Freezing one spin at a time: a lower bound for an 11-site piece of the square lattice in the Hubbard model

The sites, with one orbital each, lie on a square grid:

 1   2   3
 4   5   6   7   8
 9  10      11

The 13 nearest-neighbour bonds are 1–2–3, 4–5–6–7–8, 9–10, 1–4, 2–5, 3–6, 4–9, 5–10 and 7–11. The Hamiltonian is H = −t Σ hᵢⱼ + U Σ nᵢ↑nᵢ↓, where hᵢⱼ = Σσ (c†ᵢσ cⱼσ + h.c.) hops along a bond. Here t = 1 and U = 2, so energies are in units of t.

We bound E₀, the lowest energy of this finite lattice model with eight electrons, from below using only 11×11 matrices.

Bounds are rounded outwards (lower ones down, upper ones up), unless marked “about”. Gaps and percentages come from the printed numbers.

The one-electron levels are ±2.729, ±1.793, ±1.287, ±0.825 and 0 (three times), so eight free electrons close a shell below a gap of 0.825. Minimizing the one-body part and the interaction separately gives about −13.27. From above, the best determinant found gives −10.241 and a Lanczos vector of spin 0 over 108,900 determinants gives E₀ ≤ −10.806, a correlation energy of 0.565.

Every multiplet has a state with four electrons of each spin. Write H = H↑ + H↓, where H↑ has the up spins' one-body terms and half of the interaction. The down electrons don't move in H↑ (a Falicov–Kimball model), so its minimum is found by freezing them on four sites, raising those by 1, and filling the lowest four levels. H↓ has the same minimum. There are 330 patterns, in 246 symmetry classes, and all were bounded in interval arithmetic in 0.01 s. These are the lowest eight and the highest two. A bond is cut if just one of its ends holds a frozen electron.

frozen on | equivalent patterns | bonds cut | moving electrons there | energy ≥
{3, 8, 9, 11} | 1 | 6 | 0.67 | −5.7544
{3, 8, 10, 11} | 1 | 6 | 0.64 | −5.7511
{5, 8, 9, 11} | 1 | 8 | 0.70 | −5.7464
{6, 8, 9, 11} | 1 | 7 | 0.67 | −5.7454
{3, 6, 8, 11} | 1 | 5 | 0.66 | −5.7394
{3, 5, 8, 11} | 1 | 8 | 0.71 | −5.7362
{8, 9, 10, 11} | 1 | 4 | 0.65 | −5.7339
{2, 8, 9, 11} | 1 | 7 | 0.68 | −5.7286
{1, 4, 6, 7} | 1 | 7 | 1.32 | −5.0816
{1, 2, 4, 7} | 1 | 7 | 1.36 | −5.0754

With {3, 8, 9, 11} frozen, the filled levels are −2.622, −1.547, −0.953 and −0.632, and the next is 0.109. Before rounding, the filled levels add up to the table's first energy, so E₀ ≥ 2×(−5.7544) = −11.5088. That closes 71% of the distance from −13.27 to the upper bound and leaves 124% of the correlation energy.

Nothing yet makes the frozen and the moving electrons share one density, as the two spins do at Sᶻ = 0 in any multiplet. Adding Σ wᵢ(nᵢ↑ − nᵢ↓) to H↑ and subtracting it from H↓ leaves H unchanged, and keeps the halves mirror images. A moving electron now pays wᵢ and a frozen one −wᵢ. The table gives mean densities per spin and site for the pattern above, each rounded on its own, and tuned values of w, with w₁ = 0.

equivalent sites | frozen | moving | trial state | w
1 | 0 | 0.51 | 0.45 | 0
2 | 0 | 0.47 | 0.39 | −0.06
3 | 1 | 0.21 | 0.34 | −0.11
4 | 0 | 0.48 | 0.38 | −0.07
5 | 0 | 0.41 | 0.33 | −0.09
6 | 0 | 0.41 | 0.39 | −0.07
7 | 0 | 0.60 | 0.43 | 0.01
8, 11 | 1 | 0.13 | 0.28 | −0.23
9 | 1 | 0.21 | 0.35 | −0.11
10 | 0 | 0.45 | 0.38 | −0.09

lowest patterns now | bonds cut | filled levels' sum ≥ | Σw over the pattern | energy ≥
{1, 5, 7, 10} | 9 | −5.6395 | −0.17 | −5.4695
{3, 4, 7, 10} | 10 | −5.7279 | −0.26 | −5.4679
{1, 3, 5, 7} | 11 | −5.6576 | −0.19 | −5.4676
{1, 3, 7, 10} | 9 | −5.6566 | −0.19 | −5.4666
{1, 5, 6, 8} | 8 | −5.8561 | −0.39 | −5.4661
{1, 2, 5, 7} | 8 | −5.6059 | −0.14 | −5.4659

So E₀ ≥ 2×(−5.4695) = −10.9390, and the gap shrinks by 81%, to 24% of the correlation energy. For other U and electron numbers N the same steps give:

U | N | a lowest pattern at w = 0 | bonds cut | E₀ ≥ | with tuned w | E₀ ≤ (determinant)
−4 | 8 | {2, 4, 7, 10} | 11 | −23.133 | −22.783 | −21.054
0.5 | 8 | {3, 8, 9, 11} | 6 | −12.745 | −12.565 | −12.503
4 | 8 | {3, 8, 10, 11} | 6 | −10.539 | −9.781 | −7.942
8 | 8 | {8, 9, 10, 11} | 4 | −9.698 | −8.863 | −6.123
16 | 8 | {8, 9, 10, 11} | 4 | −9.169 | −8.458 | −5.809
2 | 2 | {8} | 1 | −5.452 | −5.252 | −5.177
2 | 4 | {8, 11} | 2 | −8.773 | −8.479 | −8.193
2 | 6 | {1, 8, 11} | 4 | −10.884 | −10.394 | −9.856
2 | 10 | {4, 6, 8, 10, 11} | 10 | −10.657 | −10.351 | −9.260
2 | 12 | {1, 2, 3, 5, 7, 9} | 10 | −8.657 | −8.351 | −7.260
2 | 14 | {1, 2, 4, 5, 6, 7, 10} | 6 | −5.509 | −4.939 | −4.241